Anticommuting sets for the transverse-field Ising model on an infinite chain of corner-sharing squares

Each site has a spin ½ with Pauli matrices X, Y, Z, and a string is a product of these. H is the sum of h over all shifts of the site numbers by multiples of 3. Enclose the ground-state energy per cell, e₀, for
  (a) h = Z₁Z₂ − 2Z₁Z₃ − 2Z₂Z₄ + Z₃Z₄ − X₁ − 3X₂ − X₃
  (b) h = −3Z₁Z₂ − 3Z₁Z₃ − 2Z₂Z₄ − 2Z₃Z₄ − 3X₁ − 5X₂ − 5X₃

Bounds are rounded outwards (lower ones down, upper ones up). Percentages come from the rounded numbers as printed.

(a) Giving each term its own lowest eigenvalue, e₀ ≥ −11. After averaging the state over shifts, a string and its shifts have the same mean. These terms anticommute:
  Z₁Z₂ with X₁, X₂
  Z₁Z₃ with X₁, X₃
  Z₂Z₄ with X₂, X₄
  Z₃Z₄ with X₃, X₄
A sum Σ aP of mutually anticommuting strings squares to Σ a², so it is at least −√(Σ a²). Splitting the terms into such groups,
  −X₁ + Z₁Z₂ ≥ −√(1 + 1) = −√2
  −3X₂ − 2Z₂Z₄ ≥ −√(9 + 4) = −√13
  −X₃ − 2Z₁Z₃ ≥ −√(1 + 4) = −√5
  Z₃Z₄ ≥ −1
and e₀ ≥ −1 − √2 − √5 − √13 ≥ −8.2559.

Putting a = ⟨P⟩ gives Σ⟨P⟩² ≤ 1 on any such set. These inequalities can be added with weights, even where the sets overlap. The weighted sets
  2 × {Z₁Z₂, X₂}
  3 × {Z₁Z₃, X₁}
  1 × {Z₁Z₃, X₃}
  5 × {Z₂Z₄, X₂}
  2 × {Z₃Z₄, X₃}
add up to 2⟨Z₁Z₂⟩² + 4⟨Z₁Z₃⟩² + 5⟨Z₂Z₄⟩² + 2⟨Z₃Z₄⟩² + 3⟨X₁⟩² + 7⟨X₂⟩² + 3⟨X₃⟩² ≤ 13. By Cauchy–Schwarz, with each squared coupling divided by its coefficient in that sum,
  ⟨h⟩² ≤ 13·(1/2 + 4/4 + 4/5 + 1/2 + 1/3 + 9/7 + 1/3) = 6487/105,
so e₀ ≥ −7.8601.

For an upper bound, start from the uniform mixture with X₂ = Z₁Z₃ = 1, Z₃Z₄ = −1, repeated every three sites. With c = cos θ and s = sin θ, U = exp(iθG/2) has U†PU = cP + i·sPG if P anticommutes with G. Apply U, with all its repeats, in turn for
  G = Z₁Y₂, c₁ = 21/29, s₁ = −20/29
  G = Z₁Y₃, c₂ = 24/25, s₂ = −7/25
  G = Z₃Y₄, c₃ = 40/41, s₃ = 9/41
Only products of the fixed strings have nonzero means in the starting state, so ⟨Z₁Z₂⟩ = s₁c₃ = −800/1189, ⟨Z₁Z₃⟩ = c₂c₃ = 192/205, ⟨Z₂Z₄⟩ = −s₁c₃ = 800/1189, ⟨Z₃Z₄⟩ = −c₂c₃ = −192/205, ⟨X₁⟩ = c₂s₃ = 216/1025, ⟨X₂⟩ = c₁ = 21/29, ⟨X₃⟩ = −s₂c₃ = 56/205. This gives ⟨h⟩ = −800/1189 − 2·(192/205) − 2·(800/1189) − 192/205 − 216/1025 − 3·(21/29) − 56/205 ≤ −7.4845.

Hence −7.8601 ≤ e₀ ≤ −7.4845, a gap of 5.0% of the trial energy's depth below the spectrum's mean (at 0). A ring of 12 sites gives −7.517 (uncertified).

(b) Term by term, e₀ ≥ −23. Grouping the terms,
  −5X₂ − 3Z₁Z₂ ≥ −√(25 + 9) = −√34
  −5X₃ − 3Z₁Z₃ ≥ −√(25 + 9) = −√34
  −3X₄ − 2Z₂Z₄ ≥ −√(9 + 4) = −√13
  −2Z₃Z₄ ≥ −2
and e₀ ≥ −2 − √13 − 2√34 ≥ −17.2675.

The weighted sets
  2 × {Z₁Z₂, X₁}
  3 × {Z₁Z₂, X₂}
  2 × {Z₁Z₃, X₁}
  3 × {Z₁Z₃, X₃}
  3 × {Z₂Z₄, X₂}
  3 × {Z₃Z₄, X₃}
add up to 5⟨Z₁Z₂⟩² + 5⟨Z₁Z₃⟩² + 3⟨Z₂Z₄⟩² + 3⟨Z₃Z₄⟩² + 4⟨X₁⟩² + 6⟨X₂⟩² + 6⟨X₃⟩² ≤ 16. By Cauchy–Schwarz,
  ⟨h⟩² ≤ 16·(9/5 + 9/5 + 4/3 + 4/3 + 9/4 + 25/6 + 25/6) = 1348/5,
so e₀ ≥ −16.4196.

For an upper bound, take these blocks side by side (unnormalized, with Z = 1 on ↑), repeated every three sites:
  5|↑↑⟩ + 2|↑↓⟩ + |↓↑⟩ + |↓↓⟩ on sites 1 and 2, with ⟨X₁⟩ = 14/31, ⟨Z₁⟩ = 27/31, ⟨X₂⟩ = 22/31, ⟨Z₂⟩ = ⟨Z₁Z₂⟩ = 21/31
  2|↑⟩ + |↓⟩ on site 3, with ⟨X₃⟩ = 4/5, ⟨Z₃⟩ = 3/5
A term's mean is the product of its parts' means in the blocks. This gives ⟨h⟩ = −3·(21/31) − 3·(27/31)·(3/5) − 2·(21/31)·(27/31) − 2·(3/5)·(27/31) − 3·(14/31) − 5·(22/31) − 5·(4/5) ≤ −14.7284.

Hence −16.4196 ≤ e₀ ≤ −14.7284, a gap of 11% of the trial energy's depth below the spectrum's mean (at 0). A ring of 12 sites gives −15.032.